Casimir inequalities for a spin-(1, 1, 3/2) Heisenberg strip with three sites, two triangles and two squares per cell

Each cell n ∈ ℤ has spins aₙ, bₙ and cₙ of lengths 1, 1 and 3/2 (ħ = 1), and

H = Σₙ [−aₙ·bₙ + 2 (aₙ·aₙ₊₁ + bₙ·bₙ₊₁ + aₙ·bₙ₊₁) − bₙ·cₙ₊₁ − cₙ·aₙ₊₂ − cₙ·cₙ₊₁].

Bound the ground-state energy per cell, e, in exact rationals by adding angular momenta.

Bounds are rounded outwards (lower ones down, upper ones up), but a fraction's decimal after ≈ is rounded to the nearest. The gap and percentages come from the printed bounds.

Averaged over n, let x = ⟨aₙ·bₙ⟩, y = ⟨aₙ·aₙ₊₁ + bₙ·bₙ₊₁⟩/2, z = ⟨aₙ·bₙ₊₁⟩, u = ⟨bₙ·cₙ₊₁ + cₙ·aₙ₊₂⟩/2 and v = ⟨cₙ·cₙ₊₁⟩, so that e = −x + 4y + 2z − 2u − v. A block here is two groups of spins, with one coupling inside each and one between them. The pairs in a group of total length A add up to [A(A + 1) − Σs(s + 1)]/2, and groups of lengths A ≥ B have a scalar product in [−B(A + 1), AB]. A block's lowest level, averaged over its images under the lattice's symmetries, is a linear inequality on the means, and a linear program combines these.

Single bonds give x ≤ 1, y ≥ −2, z ≥ −2, u ≤ 3/2 and v ≤ 9/4, so e ≥ −1 − 8 − 4 − 3 − 9/4 = −73/4 = −18.25.

Blocks of three spins:
- a₂·(a₁ + a₃) ≥ −1×(2 + 1), so y ≥ −3/2 (the last optimum had −2).
- b₂·(a₁ + b₁) ≥ −1×(2 + 1), so y + z ≥ −3 (was −4).
Then e = −x + 2y + 2(y + z) − 2u − v ≥ −1 − 3 − 6 − 3 − 9/4 = −61/4 = −15.25. An optimal point is x = 1, y = −3/2, z = −3/2, u = 3/2, v = 9/4.

Blocks of four spins:
- b₂·(a₁ + b₁ + b₃) ≥ −1×(3 + 1), so 2y + z ≥ −4 (was −9/2).
Then e = −x + 2(2y + z) − 2u − v ≥ −1 − 8 − 3 − 9/4 = −57/4 = −14.25. An optimal point is x = 1, y = −1, z = −2, u = 3/2, v = 9/4. Such blocks of five or six gain nothing in x, y, z, u and v alone.

Bring in the uncoupled p = ⟨bₙ·cₙ + cₙ·aₙ₊₁⟩/2, which must cancel in the end:
- With b₁ + b₂ of length 0, 1 or 2, −2 c₂·(b₁ + b₂) + 3 b₁·b₂ is at least 0 − 6 = −6, −3 − 3 = −6 or −6 + 3 = −3, so 3y − 2u − 2p ≥ −6.
- With b₁ + c₁ of length ½, 3/2 or 5/2, −5 c₂·(b₁ + c₁) + 3 b₁·c₁ is at least −15/4 − 15/2 = −45/4, −45/4 − 3 = −57/4 or −75/4 + 9/2 = −57/4, so −5u − 5v + 3p ≥ −57/4.
Then e = −x + (9/10)(y + z) + (11/10)(2y + z) + (3/10)(3y − 2u − 2p) − (2/5)u + (1/5)(−5u − 5v + 3p) ≥ −1 − 27/10 − 22/5 − 9/5 − 3/5 − 57/20 = −267/20 = −13.35. An optimal point is x = 1, y = −1, z = −2, u = 3/2, v = 27/20, p = 0.

Bring in the uncoupled q = ⟨aₙ·cₙ₊₁ + cₙ·bₙ₊₂⟩/2, which must cancel in the end:
- With a₁ + b₁ + b₂ of length 0, 1, 2 or 3, −4 c₂·(a₁ + b₁ + b₂) + 3 (a₁·b₁ + a₁·b₂ + b₁·b₂) is at least 0 − 9 = −9, −6 − 6 = −12, −12 + 0 = −12 or −18 + 9 = −9, so 3x + 3y + 3z − 4u − 4p − 4q ≥ −12.
- With a₁ + c₂ of length ½, 3/2 or 5/2, −5 b₁·(a₁ + c₂) + 2 a₁·c₂ is at least −5/2 − 5 = −15/2, −15/2 − 2 = −19/2 or −25/2 + 3 = −19/2, so −5x − 5u + 2q ≥ −19/2.
- With a₁ + b₂ of length 0, 1 or 2, −2 c₂·(a₁ + b₂) + 3 a₁·b₂ is at least 0 − 6 = −6, −3 − 3 = −6 or −6 + 3 = −3, so 3z − 2p − 2q ≥ −6.
Then e = −(33/70)x + (1/70)(3x + 3y + 3z − 4u − 4p − 4q) + (4/35)(−5x − 5u + 2q) + (17/10)(2y + z) + (13/70)(3y − 2u − 2p) + (3/35)(3z − 2p − 2q) + (1/5)(−5u − 5v + 3p) ≥ −33/70 − 6/35 − 38/35 − 34/5 − 39/35 − 18/35 − 57/20 = −1821/140 ≈ −13.0071. An optimal point is x = 1, y = −25/21, z = −34/21, u = 15/14, v = 261/140, p = 1/7, q = 3/7.

All two-group blocks of up to six among nine consecutive spins (ordered a₁, b₁, c₁, a₂, …), with 16 unknowns, give e ≥ −12.4356 from 15 inequalities, a separate certificate that is not printed. The uncoupled p and q were picked with hindsight, by trying subsets of the means in this program's certificate.

From above, take products of blocks in which two groups at full length are coupled to their least total spin. The projection theorem gives the moments, and a bond between blocks has their product. Periods of 1, 2 and 3 cells were searched.
- Single spins, repeated every two cells: point a₁, b₁, c₁, c₂ up and a₂, b₂ down. Then x = 1, y = −1, z = −1, u = (2×3/2 − 2×3/2)/4 = 0 and v = 9/4, so e ≤ −37/4 = −9.25.
- Pairs: nothing lower was found.
- Up to four spins: nothing lower was found.

Numerically, locally translation-invariant density matrices on 7 spins certify e ≥ −12.176 (1 s for the best cluster tried), and a matrix-product state of bond dimension 32 certifies e ≤ −10.903 (2 s). The gap between the rational bounds −12.4356 (from all two-group blocks) and −37/4 is 3.19, about 29% of |e| ≈ 10.903.

The matrix-product state has x = 0.9354, y = −1.1903, z = −1.2789, u = 0.2292, v = 2.1901, p = 0.0549 and q = 0.1487 (uncertified). Its excess over −1821/140, which includes its own error, is the sum of each inequality's slack times its multiplier:

inequality | slack | multiplier | product
x ≤ 1 | 0.0646 | 33/70 | 0.0305
3x + 3y + 3z − 4u − 4p − 4q ≥ −12 | 5.6674 | 1/70 | 0.0810
−5x − 5u + 2q ≥ −19/2 | 3.9744 | 4/35 | 0.4542
2y + z ≥ −4 | 0.3405 | 17/10 | 0.5789
3y − 2u − 2p ≥ −6 | 1.8609 | 13/70 | 0.3456
3z − 2p − 2q ≥ −6 | 1.7561 | 3/35 | 0.1505
−5u − 5v + 3p ≥ −57/4 | 2.3182 | 1/5 | 0.4636

These products, from the rounded means, add up to 2.1043.